Which orbitals need the T2′ condition

Example 1: ClF⁺ at 1.60 Å (doublet), in 6-31G**

ClF⁺, with its nuclei 1.60 Å apart along z. We keep 13 electrons in 26 localized ROHF/6-31G** orbitals of the doublet, and freeze 12 core electrons. Filled in Hartree–Fock: 1 = s(Cl), 2 = px(Cl), 3 = σ(Cl–F), 4 = s(F), 5 = py(F), 6 = px(F). Half filled: 7 = py(Cl). Empty: 8 = σ*(Cl–F). Outer (empty, and beyond the valence shells): 9–17 = s, px, py, pz, dxy, dyz, dz², dxz, dx²−y² on Cl; 18–26 = s, px, py, pz, dxy, dyz, dz², dxz, dx²−y² on F.

H is the Hamiltonian in these orbitals, defined by its integrals rounded to doubles, and E₀ is its lowest doublet energy, in this finite basis and not the continuum. Energies are in millihartree, measured from the Hartree–Fock energy, rounded to −558.37156 hartree. Hartree–Fock means the solution that our iterations reach, which need not be the lowest. Bounds are proved, rounding errors included, and other numbers are only computed. The bounds are rounded outwards, and the windows between them come from the printed numbers, as do percentages. A solve can stop short of its optimum, usually by under 0.1 millihartree, so two solves of the same program can differ slightly.

A lower bound L comes from a semidefinite program that writes H − L as a sum of squares, plus terms that vanish at this electron number and spin. The P, Q and G conditions supply the squares O†O in which O is a sum of terms a_p a_q (P), of terms a†_p a†_q (Q), or of terms a†_p a_q and a constant (G). The T2′ condition supplies (C + u)†(C + u) + (C + v)(C + v)†, whose three-body parts cancel. Here C is a sum of cubic terms a†_p a_q a_r, and u and v are sums of single annihilators. We take the state with S_z = S, and use the terms of T2′ that change S_z by ½. The dual program minimizes the energy over one- and two-electron density matrices that give the vanishing terms a zero mean and no allowed square a negative one. No real state need have these relaxed density matrices. A square's mean is a quadratic form in its coefficients, so each condition says that this form's matrix has no negative eigenvalue. To write it, we normal-order the terms with respect to Hartree–Fock, and count distinct products of spin-orbital operators as orthonormal.

An upper bound comes from a trial state, for which we try two or more choices of orbitals and starting point, suggested by a rough solve with T2′, and keep the most promising. Apart from the bound, we compute the state's second-order perturbation correction, from a random sample of its terms if there are too many to sum.

A selected-CI trial state of about 1 million determinants in localized orbitals gives E₀ ≤ −327.0, and second-order perturbation theory would lower its energy by 1.4. P, Q and G give E₀ ≥ −438.3, so the window between the bounds is 111.3 wide.

The whole T2′ matrix has rows for 26³ = 17576 index triples pqr. It gives E₀ ≥ −333.4, a window of 6.4. To see which orbitals it needs, we now allow only the triples with at least two indices in a set A, and let u and v range over all orbitals. Each round tries adding each group of orbitals to A, and also loosening the rule so that a triple needs one index fewer in A, and keeps the change that gains most per new triple. We stop once we have 94% of the whole matrix's gain or 70% of its triples, or when only one group is left. A group's change in occupation is the sum of |occupation − Hartree–Fock occupation| over its orbitals.
group | orbitals | change in occupation in the trial state | in the relaxed density matrices of P, Q and G
filled(Cl) | 1, 2 | 0.073 | 0.481
σ(Cl–F) | 3, 8 | 0.153 | 0.221
filled(F) | 4–6 | 0.119 | 0.264
py(Cl) | 7 | 0.045 | 0.481
outer s(Cl) | 9 | 0.004 | 0.007
outer p(Cl) | 10–12 | 0.016 | 0.023
outer d(Cl) | 13–17 | 0.055 | 0.086
outer s(F) | 18 | 0.007 | 0.011
outer p(F) | 19–21 | 0.034 | 0.043
outer d(F) | 22–26 | 0.020 | 0.030

Before trying a change, we find the lowest and the fifth-lowest eigenvalue of the enlarged T2′ matrix at the present relaxed density matrices, in thousandths. A negative eigenvalue is a violation, and any above −0.05 is shown as 0.

Round 1, with A empty.
change | new triples | lowest eigenvalue | fifth
filled(Cl) | 296 | −4.4 | −2.3
σ(Cl–F) | 296 | −0.6 | 0
filled(F) | 648 | −1.6 | −1.3
py(Cl) | 76 | 0 | 0
outer s(Cl) | 76 | 0 | 0
outer p(Cl) | 648 | 0 | 0
outer d(Cl) | 1700 | −3.7 | −3.1
outer s(F) | 76 | 0 | 0
outer p(F) | 648 | −0.5 | 0
outer d(F) | 1700 | −1.2 | −1.1
Gains (here and below, from the unrounded bounds), largest first: outer d(Cl) 3.1, outer d(F) 1.8, filled(F) 1.2, filled(Cl) 0.71, σ(Cl–F) 0.00, py(Cl) 0.00, outer s(Cl) 0.00, outer p(Cl) 0.00, outer s(F) 0.00, outer p(F) 0.00.
We add filled(Cl), which allows 2³ + 3·2²·24 = 296 triples and gives E₀ ≥ −437.5, a window of 110.5.

Round 2, with A = {1, 2}.
change | new triples | lowest eigenvalue | fifth
σ(Cl–F) | 824 | −7.5 | −6.4
filled(F) | 1404 | −7.0 | −4.9
py(Cl) | 352 | −8.3 | −3.9
outer s(Cl) | 352 | −1.2 | −0.8
outer p(Cl) | 1404 | −2.4 | −1.3
outer d(Cl) | 2840 | −13.0 | −8.0
outer s(F) | 352 | −0.6 | −0.3
outer p(F) | 1404 | −1.8 | −1.2
outer d(F) | 2840 | −1.9 | −1.5
looser rule | 3456 | −23.2 | −11.4
Gains, largest first: looser rule 21.9, outer d(Cl) 15.1, σ(Cl–F) 6.1, py(Cl) 6.0, filled(F) 5.8, outer d(F) 3.0, outer p(Cl) 1.1, outer p(F) 0.45, outer s(Cl) 0.22, outer s(F) 0.10.
We add py(Cl), which allows 3³ + 3·3²·23 = 648 triples and gives E₀ ≥ −431.5, a window of 104.5.

Round 3, with A = {1, 2, 7}.
change | new triples | lowest eigenvalue | fifth
σ(Cl–F) | 1052 | −17.0 | −11.5
filled(F) | 1728 | −13.7 | −8.8
outer s(Cl) | 472 | −1.7 | −1.0
outer p(Cl) | 1728 | −3.4 | −1.9
outer d(Cl) | 3320 | −14.1 | −7.1
outer s(F) | 472 | −0.9 | −0.5
outer p(F) | 1728 | −3.9 | −2.3
outer d(F) | 3320 | −3.6 | −2.6
looser rule | 4761 | −26.9 | −17.5
Gains, largest first: looser rule 36.3, σ(Cl–F) 21.1, outer d(Cl) 18.2, filled(F) 14.7, outer d(F) 5.5, outer p(Cl) 3.1, outer p(F) 1.8, outer s(Cl) 0.81, outer s(F) 0.40.
We add σ(Cl–F), which allows 5³ + 3·5²·21 = 1700 triples and gives E₀ ≥ −410.4, a window of 83.4.

Round 4, with A = {1–3, 7, 8}.
change | new triples | lowest eigenvalue | fifth
filled(F) | 2268 | −15.4 | −9.7
outer s(Cl) | 676 | −2.3 | −1.5
outer p(Cl) | 2268 | −4.4 | −3.2
outer d(Cl) | 4100 | −9.2 | −6.8
outer s(F) | 676 | −1.9 | −1.3
outer p(F) | 2268 | −5.5 | −3.6
outer d(F) | 4100 | −7.5 | −4.6
looser rule | 6615 | −21.6 | −13.2
Gains, largest first: filled(F) 49.1, looser rule 42.0, outer d(Cl) 17.9, outer d(F) 14.1, outer p(F) 8.1, outer p(Cl) 6.7, outer s(Cl) 2.6, outer s(F) 1.9.
We add filled(F), which allows 8³ + 3·8²·18 = 3968 triples and gives E₀ ≥ −361.2, a window of 34.2.

Round 5, with A = {1–8}.
change | new triples | lowest eigenvalue | fifth
outer s(Cl) | 892 | −2.1 | −1.0
outer p(Cl) | 2808 | −3.9 | −1.9
outer d(Cl) | 4820 | −5.2 | −3.7
outer s(F) | 892 | −2.2 | −1.5
outer p(F) | 2808 | −3.3 | −1.8
outer d(F) | 4820 | −2.2 | −1.4
looser rule | 7776 | −7.7 | −6.8
Gains, largest first: looser rule 26.5, outer d(Cl) 11.8, outer p(F) 9.2, outer d(F) 6.9, outer p(Cl) 6.6, outer s(F) 4.8, outer s(Cl) 2.6.
We add outer s(F), which allows 9³ + 3·9²·17 = 4860 triples and gives E₀ ≥ −356.5, a window of 29.5.

Round 6, with A = {1–8, 18}.
change | new triples | lowest eigenvalue | fifth
outer s(Cl) | 940 | −2.0 | −0.8
outer p(Cl) | 2916 | −3.8 | −1.6
outer d(Cl) | 4940 | −5.0 | −3.2
outer p(F) | 2916 | −2.0 | −1.4
outer d(F) | 4940 | −2.2 | −1.3
looser rule | 7803 | −6.4 | −5.9
Gains, largest first: looser rule 21.9, outer d(Cl) 11.4, outer d(F) 6.7, outer p(Cl) 6.3, outer p(F) 5.6, outer s(Cl) 2.5.
We loosen the rule to at least one index in A, which allows 26³ − 17³ = 12663 triples and gives E₀ ≥ −334.6, a window of 7.6.

So 72% of the triples gain 103.7 of the possible 104.9, or 99%.

Example 2: nitrogen difluoride, in 6-31G

The definitions and methods carry over from above, with every symbol now referring to this example.

Nitrogen difluoride (F₂N, SMILES F[N]F, with its heavy atoms numbered from the left). Its nuclei are fixed at these points, in Å:
F1 0 −1.055 0.228
N 0 0 −0.587
F3 0 1.055 0.228
We keep 19 electrons in 24 localized ROHF/6-31G orbitals of the doublet, and freeze 6 core electrons. Filled in Hartree–Fock: 1 = s(F1), 2 = px(F1), 3 = p(F1), 4 = σ(F1–N), 5 = sp(N), 6 = σ(N–F3), 7 = s(F3), 8 = px(F3), 9 = p(F3). Half filled: 10 = px(N). Empty: 11 = σ*(F1–N), 12 = σ*(N–F3). Outer (empty, and beyond the valence shells): 13–16 = s, px, py, pz on F1; 17–20 = s, px, py, pz on N; 21–24 = s, px, py, pz on F3.

Energies are in millihartree, measured from the Hartree–Fock energy, rounded to −253.07009 hartree.

A selected-CI trial state of about 500,000 determinants in localized orbitals gives E₀ ≤ −355.5, and second-order perturbation theory would lower its energy by 4.2. P, Q and G give E₀ ≥ −435.6, so the window between the bounds is 80.1 wide.

The whole T2′ matrix has rows for 24³ = 13824 index triples pqr. It gives E₀ ≥ −362.9, a window of 7.4. To see which orbitals it needs, we now allow only the triples with at least two indices in a set A, and let u and v range over all orbitals. Where two tries are the same up to symmetry, we may solve just one.
group | orbitals | change in occupation in the trial state | in the relaxed density matrices of P, Q and G
filled(F1) | 1–3 | 0.060 | 0.091
σ(F1–N) | 4, 11 | 0.099 | 0.131
sp(N) | 5 | 0.030 | 0.053
σ(N–F3) | 6, 12 | 0.099 | 0.131
filled(F3) | 7–9 | 0.060 | 0.091
px(N) | 10 | 0.019 | 0.031
outer(F1) | 13–16 | 0.040 | 0.052
outer(N) | 17–20 | 0.026 | 0.045
outer(F3) | 21–24 | 0.040 | 0.052

We also find the excess pair energy: how much lower the relaxed density matrices put the mean of H's double excitations ij → ab, from occupied to empty orbitals, than the trial state does. It counts the excitations whose four indices would contain an allowed triple for the first time. We leave it out where it is negligible for every change, and altogether if the relaxed one-electron density matrix, with either none or all of the triples, is far from the trial state's.

Round 1, with A empty.
change | new triples | lowest eigenvalue | fifth | excess pair energy
filled(F1) | 594 | −1.5 | −1.1 | 14.9
σ(F1–N) | 272 | −0.8 | 0 | 12.6
sp(N) | 70 | 0 | 0 | 5.9
σ(N–F3) | 272 | −0.8 | 0 | 12.6
filled(F3) | 594 | −1.5 | −1.1 | 14.9
px(N) | 70 | 0 | 0 | 0.6
outer(F1) | 1024 | −1.9 | −0.9 | 15.1
outer(N) | 1024 | −0.1 | 0 | 8.0
outer(F3) | 1024 | −1.9 | −0.9 | 15.1
Gains (here and below, from the unrounded bounds), largest first: outer(F1) 1.1, outer(F3) 1.1, filled(F1) 0.71, filled(F3) 0.71, σ(F1–N) 0.00, sp(N) 0.00, σ(N–F3) 0.00, px(N) 0.00, outer(N) 0.00.
We add filled(F1), which allows 3³ + 3·3²·21 = 594 triples and gives E₀ ≥ −434.9, a window of 79.4.

Round 2, with A = {1–3}.
change | new triples | lowest eigenvalue | fifth | excess pair energy
σ(F1–N) | 956 | −5.0 | −3.6 | 16.4
sp(N) | 430 | −1.8 | −1.1 | 6.8
σ(N–F3) | 956 | −4.2 | −3.3 | 15.3
filled(F3) | 1566 | −3.3 | −2.4 | 16.0
px(N) | 430 | −2.3 | −1.3 | 1.6
outer(F1) | 2248 | −4.5 | −2.8 | 5.4
outer(N) | 2248 | −2.8 | −1.4 | 9.3
outer(F3) | 2248 | −2.9 | −1.5 | 16.0
looser rule | 3969 | −8.3 | −6.9 | 9.8
Gains, largest first: looser rule 13.4, σ(F1–N) 7.5, outer(F1) 6.7, filled(F3) 2.0, outer(F3) 1.8, σ(N–F3) 1.3, outer(N) 1.1, px(N) 1.0, sp(N) 0.64.
We add σ(F1–N), which allows 5³ + 3·5²·19 = 1550 triples and gives E₀ ≥ −427.4, a window of 71.9.

Round 3, with A = {1–4, 11}.
change | new triples | lowest eigenvalue | fifth | excess pair energy
sp(N) | 610 | −6.5 | −5.5 | 8.5
σ(N–F3) | 1292 | −8.8 | −7.2 | 14.9
filled(F3) | 2034 | −8.3 | −6.1 | 18.0
px(N) | 610 | −5.9 | −4.1 | 3.3
outer(F1) | 2824 | −4.3 | −3.9 | 3.9
outer(N) | 2824 | −6.4 | −4.1 | 10.1
outer(F3) | 2824 | −5.3 | −4.2 | 16.7
looser rule | 5415 | −17.2 | −14.4 | 12.6
Gains, largest first: looser rule 25.0, outer(F1) 10.2, σ(N–F3) 6.8, outer(N) 6.7, filled(F3) 6.1, px(N) 4.7, sp(N) 4.6, outer(F3) 4.3.
We add px(N), which allows 6³ + 3·6²·18 = 2160 triples and gives E₀ ≥ −422.7, a window of 67.2.

Round 4, with A = {1–4, 10, 11}.
change | new triples | lowest eigenvalue | fifth | excess pair energy
sp(N) | 682 | −6.7 | −5.8 | 10.3
σ(N–F3) | 1424 | −11.5 | −8.6 | 15.8
filled(F3) | 2214 | −8.0 | −6.5 | 18.8
outer(F1) | 3040 | −4.2 | −3.8 | 3.0
outer(N) | 3040 | −7.5 | −4.1 | 9.8
outer(F3) | 3040 | −5.5 | −4.5 | 17.4
looser rule | 5832 | −14.7 | −13.0 | 14.2
Gains, largest first: looser rule 27.3, σ(N–F3) 10.6, outer(F1) 9.6, filled(F3) 9.3, outer(N) 8.7, sp(N) 6.8, outer(F3) 6.0.
We add sp(N), which allows 7³ + 3·7²·17 = 2842 triples and gives E₀ ≥ −415.9, a window of 60.4.

Round 5, with A = {1–5, 10, 11}.
change | new triples | lowest eigenvalue | fifth | excess pair energy
σ(N–F3) | 1532 | −11.0 | −7.5 | 12.9
filled(F3) | 2358 | −8.4 | −7.2 | 18.9
outer(F1) | 3208 | −4.0 | −3.3 | 2.1
outer(N) | 3208 | −5.9 | −3.9 | 6.4
outer(F3) | 3208 | −5.8 | −5.1 | 16.3
looser rule | 6069 | −13.3 | −11.2 | 10.7
Gains, largest first: looser rule 29.4, σ(N–F3) 14.7, filled(F3) 12.4, outer(N) 9.9, outer(F1) 9.6, outer(F3) 7.7.
We add σ(N–F3), which allows 9³ + 3·9²·15 = 4374 triples and gives E₀ ≥ −401.2, a window of 45.7.

Round 6, with A = {1–6, 10–12}.
change | new triples | lowest eigenvalue | fifth | excess pair energy
filled(F3) | 2538 | −7.3 | −6.1 | 19.2
outer(F1) | 3400 | −3.2 | −2.4 | 1.4
outer(N) | 3400 | −4.6 | −2.8 | 3.0
outer(F3) | 3400 | −6.5 | −5.3 | 14.8
looser rule | 6075 | −7.7 | −6.9 | 7.8
Gains, largest first: looser rule 27.4, filled(F3) 23.7, outer(F3) 16.0, outer(N) 10.7, outer(F1) 9.0.
We add filled(F3), which allows 12³ + 3·12²·12 = 6912 triples and gives E₀ ≥ −377.5, a window of 22.0.

Round 7, with A = {1–12}.
change | new triples | lowest eigenvalue | fifth
outer(F1) | 3328 | −2.5 | −1.7
outer(N) | 3328 | −3.3 | −1.5
outer(F3) | 3328 | −2.5 | −1.8
looser rule | 5184 | −3.3 | −2.9
Gains, largest first: looser rule 14.3, outer(N) 6.9, outer(F1) 6.6, outer(F3) 6.6.
We loosen the rule to at least one index in A, which allows 24³ − 12³ = 12096 triples and gives E₀ ≥ −363.2, a window of 7.7.

So 88% of the triples gain 72.4 of the possible 72.7, or 100%.

Example 3: SF at 3.00 Å (doublet), in cc-pVDZ

The definitions and methods carry over from above, with every symbol now referring to this example.

SF, with its nuclei 3.00 Å apart along z. We keep 13 electrons in 26 localized ROHF/cc-pVDZ orbitals of the doublet, and freeze 12 core electrons. Filled in Hartree–Fock: 1 = s(S), 2 = px(S), 3 = σ(S–F), 4 = s(F), 5 = py(F), 6 = px(F). Half filled: 7 = py(S). Empty: 8 = σ*(S–F). Outer (empty, and beyond the valence shells): 9–17 = s, px, py, pz, dxy, dyz, dz², dxz, dx²−y² on S; 18–26 = s, px, py, pz, dxy, dyz, dz², dxz, dx²−y² on F.

Energies are in millihartree, measured from the Hartree–Fock energy, rounded to −496.68920 hartree.

A selected-CI trial state of about 1 million determinants in atom-centred orbitals gives E₀ ≤ −442.0, and second-order perturbation theory would lower its energy by 0.37. P, Q and G give E₀ ≥ −558.9, so the window between the bounds is 116.9 wide.

The whole T2′ matrix has rows for 26³ = 17576 index triples pqr. It gives E₀ ≥ −457.1, a window of 15.1. To see which orbitals it needs, we now allow only the triples with at least one index in a set A, and let u and v range over all orbitals. Each round tries adding each group of orbitals to A, and keeps the change that gains most per new triple.
group | orbitals | change in occupation in the trial state | in the relaxed density matrices of P, Q and G
s(S) | 1 | 0.042 | 0.055
px(S) | 2 | 1.006 | 0.680
σ(S–F) | 3, 8 | 1.568 | 1.559
s(F) | 4 | 0.016 | 0.016
py(F) | 5 | 0.020 | 0.284
px(F) | 6 | 0.020 | 0.285
py(S) | 7 | 0.952 | 0.314
outer s(S) | 9 | 0.007 | 0.009
outer p(S) | 10–12 | 0.030 | 0.031
outer d(S) | 13–17 | 0.064 | 0.098
outer s(F) | 18 | 0.008 | 0.012
outer p(F) | 19–21 | 0.041 | 0.052
outer d(F) | 22–26 | 0.015 | 0.022

Round 1, with A empty.
change | new triples | lowest eigenvalue | fifth
s(S) | 1951 | −15.5 | −10.4
px(S) | 1951 | −14.8 | −8.3
σ(S–F) | 3752 | −39.9 | −13.9
s(F) | 1951 | −5.8 | −3.8
py(F) | 1951 | −16.2 | −3.4
px(F) | 1951 | −17.2 | −3.4
py(S) | 1951 | −15.3 | −7.9
outer s(S) | 1951 | −1.7 | −0.9
outer p(S) | 5409 | −3.1 | −2.9
outer d(S) | 8315 | −29.2 | −9.2
outer s(F) | 1951 | −3.4 | −1.3
outer p(F) | 5409 | −5.4 | −4.5
outer d(F) | 8315 | −4.7 | −2.5
Gains (here and below, from the unrounded bounds), largest first: outer d(S) 22.2, outer d(F) 17.7, σ(S–F) 10.9, outer p(F) 6.9, s(S) 6.5, py(S) 4.6, px(S) 4.5, s(F) 4.4, px(F) 4.3, py(F) 4.2, outer p(S) 3.8, outer s(F) 1.5, outer s(S) 0.63.
We add s(S), which allows 26³ − 25³ = 1951 triples and gives E₀ ≥ −552.5, a window of 110.5.

Round 2, with A = {1}.
change | new triples | lowest eigenvalue | fifth
px(S) | 1801 | −15.4 | −6.6
σ(S–F) | 3458 | −34.4 | −14.3
s(F) | 1801 | −5.8 | −4.0
py(F) | 1801 | −14.1 | −2.9
px(F) | 1801 | −15.1 | −2.9
py(S) | 1801 | −15.7 | −6.3
outer s(S) | 1801 | −2.2 | −1.5
outer p(S) | 4977 | −3.6 | −2.5
outer d(S) | 7625 | −32.3 | −11.4
outer s(F) | 1801 | −3.4 | −1.3
outer p(F) | 4977 | −6.3 | −4.5
outer d(F) | 7625 | −5.1 | −2.4
Gains, largest first: outer d(S) 33.2, σ(S–F) 19.5, outer d(F) 17.9, py(S) 13.0, px(S) 13.0, outer p(S) 8.7, outer p(F) 7.6, s(F) 4.7, py(F) 4.5, px(F) 4.5, outer s(S) 2.3, outer s(F) 1.8.
We add py(S), which allows 26³ − 24³ = 3752 triples and gives E₀ ≥ −539.5, a window of 97.5.

Round 3, with A = {1, 7}.
change | new triples | lowest eigenvalue | fifth
px(S) | 1657 | −20.3 | −7.8
σ(S–F) | 3176 | −37.6 | −12.2
s(F) | 1657 | −6.0 | −3.9
py(F) | 1657 | −21.0 | −4.9
px(F) | 1657 | −14.1 | −3.1
outer s(S) | 1657 | −1.9 | −1.4
outer p(S) | 4563 | −3.4 | −3.0
outer d(S) | 6965 | −15.5 | −9.1
outer s(F) | 1657 | −3.8 | −1.7
outer p(F) | 4563 | −7.5 | −5.4
outer d(F) | 6965 | −5.3 | −2.8
Gains, largest first: outer d(S) 23.2, σ(S–F) 22.5, outer d(F) 18.2, px(S) 16.9, outer p(F) 8.3, outer p(S) 7.2, py(F) 5.1, s(F) 4.9, px(F) 4.9, outer s(S) 2.1, outer s(F) 2.0.
We add px(S), which allows 26³ − 23³ = 5409 triples and gives E₀ ≥ −522.6, a window of 80.6.

Round 4, with A = {1, 2, 7}.
change | new triples | lowest eigenvalue | fifth
σ(S–F) | 2906 | −32.6 | −10.0
s(F) | 1519 | −5.9 | −3.2
py(F) | 1519 | −19.0 | −3.7
px(F) | 1519 | −18.8 | −3.8
outer s(S) | 1519 | −1.1 | −0.8
outer p(S) | 4167 | −3.1 | −1.6
outer d(S) | 6335 | −7.4 | −4.2
outer s(F) | 1519 | −3.6 | −2.1
outer p(F) | 4167 | −8.3 | −6.1
outer d(F) | 6335 | −5.4 | −2.3
Gains, largest first: σ(S–F) 18.8, outer d(F) 18.0, outer d(S) 10.1, outer p(F) 8.4, py(F) 5.1, px(F) 5.1, s(F) 4.8, outer p(S) 3.8, outer s(F) 1.8, outer s(S) 1.1.
We add σ(S–F), which allows 26³ − 21³ = 8315 triples and gives E₀ ≥ −503.8, a window of 61.8.

Round 5, with A = {1–3, 7, 8}.
change | new triples | lowest eigenvalue | fifth
s(F) | 1261 | −5.5 | −2.5
py(F) | 1261 | −9.6 | −3.4
px(F) | 1261 | −9.5 | −3.5
outer s(S) | 1261 | −1.1 | −0.8
outer p(S) | 3429 | −1.1 | −0.9
outer d(S) | 5165 | −1.1 | −0.8
outer s(F) | 1261 | −2.5 | −1.3
outer p(F) | 3429 | −4.2 | −2.8
outer d(F) | 5165 | −6.4 | −2.3
Gains, largest first: outer d(F) 23.9, px(F) 12.1, py(F) 12.0, s(F) 11.3, outer p(F) 10.9, outer s(F) 3.2, outer d(S) 1.3, outer p(S) 0.88, outer s(S) 0.29.
We add px(F), which allows 26³ − 20³ = 9576 triples and gives E₀ ≥ −491.8, a window of 49.8.

Round 6, with A = {1–3, 6–8}.
change | new triples | lowest eigenvalue | fifth
s(F) | 1141 | −4.9 | −2.1
py(F) | 1141 | −7.4 | −3.2
outer s(S) | 1141 | −0.5 | −0.3
outer p(S) | 3087 | −1.1 | −0.4
outer d(S) | 4625 | −2.6 | −0.6
outer s(F) | 1141 | −1.9 | −1.4
outer p(F) | 3087 | −3.8 | −2.2
outer d(F) | 4625 | −4.5 | −1.7
Gains, largest first: outer d(F) 21.4, s(F) 16.6, py(F) 16.5, outer p(F) 11.2, outer s(F) 5.1, outer d(S) 1.5, outer p(S) 0.89, outer s(S) 0.26.
We add s(F), which allows 26³ − 19³ = 10717 triples and gives E₀ ≥ −475.2, a window of 33.2.

Round 7, with A = {1–4, 6–8}.
change | new triples | lowest eigenvalue | fifth
py(F) | 1027 | −6.2 | −1.1
outer s(S) | 1027 | −0.4 | −0.3
outer p(S) | 2763 | −0.7 | −0.4
outer d(S) | 4115 | −1.9 | −0.4
outer s(F) | 1027 | −0.9 | −0.6
outer p(F) | 2763 | −3.7 | −0.9
outer d(F) | 4115 | −1.1 | −1.0
Gains, largest first: py(F) 16.2, outer d(F) 11.2, outer p(F) 8.1, outer s(F) 2.4, outer d(S) 1.3, outer p(S) 0.78, outer s(S) 0.21.
We add py(F), which allows 26³ − 18³ = 11744 triples and gives E₀ ≥ −459.0, a window of 17.0.

So 67% of the triples gain 99.9 of the possible 101.8, or 98%.